Cutting a 12-site piece of the triangular lattice into fragments: lower bounds in the attractive Hubbard model

The sites, with one orbital each, lie on a triangular grid:

         1
   2   3   4   5
 6   7   8   9  10
      11  12

The 22 nearest-neighbour bonds are 2–3–4–5, 6–7–8–9–10, 11–12, 1–3, 1–4, 2–6, 2–7, 3–7, 3–8, 4–8, 4–9, 5–9, 5–10, 7–11, 8–11, 8–12 and 9–12. The Hamiltonian is H = −t Σ hᵢⱼ + U Σ nᵢ↑nᵢ↓, where hᵢⱼ = Σσ (c†ᵢσ cⱼσ + h.c.) hops along a bond. Here t = 1 and U = −4, so energies are in units of t.

We bound E₀, the lowest energy of this finite lattice model with 10 electrons, using interacting pieces of at most four sites.

Bounds are rounded outwards (lower ones down, upper ones up). Gaps and percentages come from the printed numbers.

From above, the best determinant found gives −28.542 and a Lanczos vector of spin 0 over 627,264 determinants gives E₀ ≤ −30.326, with a hopping energy of −16.2. For a lower bound, put xᵢ = nᵢ − 1 and qᵢ = xᵢ²/2. Since Σxᵢ = −2, the on-site terms equal −4Σqᵢ + 4, and any multiple μ(Σxᵢ + 2) can be subtracted. If H is cut into pieces, E₀ is at least the sum of their lowest eigenvalues, each taken over all electron numbers N and spins S (Anderson's bound).

Start with the bonds. Each term is shared equally among those of the 22 pieces that contain it. Here μ = −1.8, which leaves a constant of 7.6. Like pieces share a row.

piece | how many | N, S | energy ≥
−h₁₃ − 2q₁ − 0.8q₃ + 0.9x₁ + 0.36x₃ | 4 | 2, 0 | −2.947
−h₂₃ − (4/3)q₂ − 0.8q₃ + 0.6x₂ + 0.36x₃ | 6 | 2, 0 | −2.627
−h₂₆ − (4/3)q₂ − 2q₆ + 0.6x₂ + 0.9x₆ | 2 | 0, 0 | −3.167
−h₃₄ − 0.8(q₃ + q₄) + 0.36(x₃ + x₄) | 3 | 2, 0 | −2.440
−h₃₈ − 0.8q₃ − (2/3)q₈ + 0.36x₃ + 0.3x₈ | 4 | 2, 0 | −2.402
−h₈,₁₁ − (2/3)q₈ − (4/3)q₁₁ + 0.3x₈ + 0.6x₁₁ | 2 | 2, 0 | −2.597
−h₁₁,₁₂ − (4/3)(q₁₁ + q₁₂) + 0.6(x₁₁ + x₁₂) | 1 | 2, 0 | −2.775

So E₀ ≥ 7.6 − 4×2.947 − 6×2.627 − 2×3.167 − 3×2.440 − 4×2.402 − 2×2.597 − 2.775 = −51.181. The pieces' ground states disagree: ⟨q₂⟩ is 0.319 in {2, 3} but 0.500 in {2, 6} (the symmetry-averaged trial state has 0.384). Moving a little of a term to the piece where it contributes the higher energy raises the sum.

The next table tunes the shares, then adds a free-electron piece that spans the whole graph (its minimum is −Σ|one-electron levels|), and then lets overlapping pieces trade terms Sᵢ·Sⱼ, xᵢxⱼ and longer hops that cancel in the sum. Each entry has its own tuned μ.

pieces | how many | sites in each | equal | tuned | free piece | trades | gap/hopping energy | seconds
bonds | 22 | 2 | −51.11 | −49.78 | −36.69 | −36.69 | 39% | 1.4
connected triples | 48 | 3 | −42.53 | −38.71 | −34.96 | −34.68 | 27% | 8.8
triangles | 11 | 3 | −39.79 | −38.73 | −34.99 | −34.98 | 29% | 1.1
connected sets of four | 102 | 4 | −40.63 | −33.91 | −33.31 | −33.09 | 17% | 80
fused triangles (joined in pairs where they share a bond) | 11 | 4 | −35.66 | −33.91 | −33.31 | −33.24 | 18% | 1.2

For the connected sets of four, the three steps remove 65%, 6% and 2% of the equal shares' gap.

Here is a whole certificate on the fused triangles, with the shares from the column “free piece” rounded. Here μ = 0.16, which leaves a constant of 3.68. Two pieces are left with no terms. Copies are images under the symmetry (2↔5, 3↔4, 6↔10, 7↔9, 11↔12). A piece's slack is its mean in the symmetry-averaged trial state less its bound.

piece | copies | N, S | energy ≥ | slack
−0.76(h₁₃ + h₁₄) − 0.56h₃₄ − 0.4(h₃₈ + h₄₈) − 4q₁ − 3.33(q₃ + q₄) + 0.24q₈ − 0.09x₁ − 0.18(x₃ + x₄) + 0.04x₈ | 1 | 2, 0 | −6.503 | 0.474
−0.61h₂₃ − 0.88h₂₆ − 0.66h₂₇ − 0.46h₃₇ − 0.73h₆₇ − 3.96q₂ − 0.49q₃ − 4q₆ − 2.86q₇ − 0.15x₂ + 0.06x₃ − 0.12x₆ − 0.22x₇ | 2 | 2, 0 | −7.245 | 0.352
−0.03h₂₃ − 0.02(h₂₇ + h₃₇ + h₃₈ + h₇₈) − 0.04q₂ − 0.18q₃ − 0.14q₇ + 0.01q₈ − 0.01(x₃ + x₇) | 2 | 4, 0 | −0.232 | 0.042
−0.01(h₃₇ + h₃₈ + h₇₈ + h₈,₁₁) − 0.02h₇,₁₁ − 0.09q₇ − 0.04q₈ − 0.05q₁₁ | 2 | 4, 0 | −0.126 | 0.020
−0.36h₇₈ − 0.55h₇,₁₁ − 0.41(h₈,₁₁ + h₁₁,₁₂) − 0.28h₈,₁₂ − 0.91q₇ − 2.09q₈ − 3.94q₁₁ − 0.01q₁₂ − 0.13x₈ − 0.12x₁₁ − 0.01x₁₂ | 2 | 2, 0 | −4.392 | 0.388
−0.24(h₁₃ + h₁₄) − 0.36(h₂₃ + h₄₅) − 0.12(h₂₆ + h₅,₁₀) − 0.32(h₂₇ + h₅₉) − 0.44h₃₄ − 0.51(h₃₇ + h₄₉) − 0.57(h₃₈ + h₄₈) − 0.27(h₆₇ + h₉,₁₀) − 0.61(h₇₈ + h₈₉) − 0.43(h₇,₁₁ + h₉,₁₂) − 0.3(h₈,₁₁ + h₈,₁₂) − 0.18h₁₁,₁₂ − 0.07x₁ − 0.01(x₂ + x₅) − 0.03(x₃ + x₄ + x₁₁ + x₁₂) − 0.04(x₆ + x₁₀) + 0.07(x₇ + x₉) + 0.06x₈ | 1 | free | −6.530 | 0.938

So E₀ ≥ 3.68 − 6.503 − 2×7.245 − 2×0.232 − 2×0.126 − 2×4.392 − 6.530 = −33.343. The slacks of all copies add up to 3.016, which is this certificate's gap up to rounding, and 31% of that lies in the free piece. The best entry in the table of all the cuts gives −33.09 ≤ E₀ ≤ −30.326.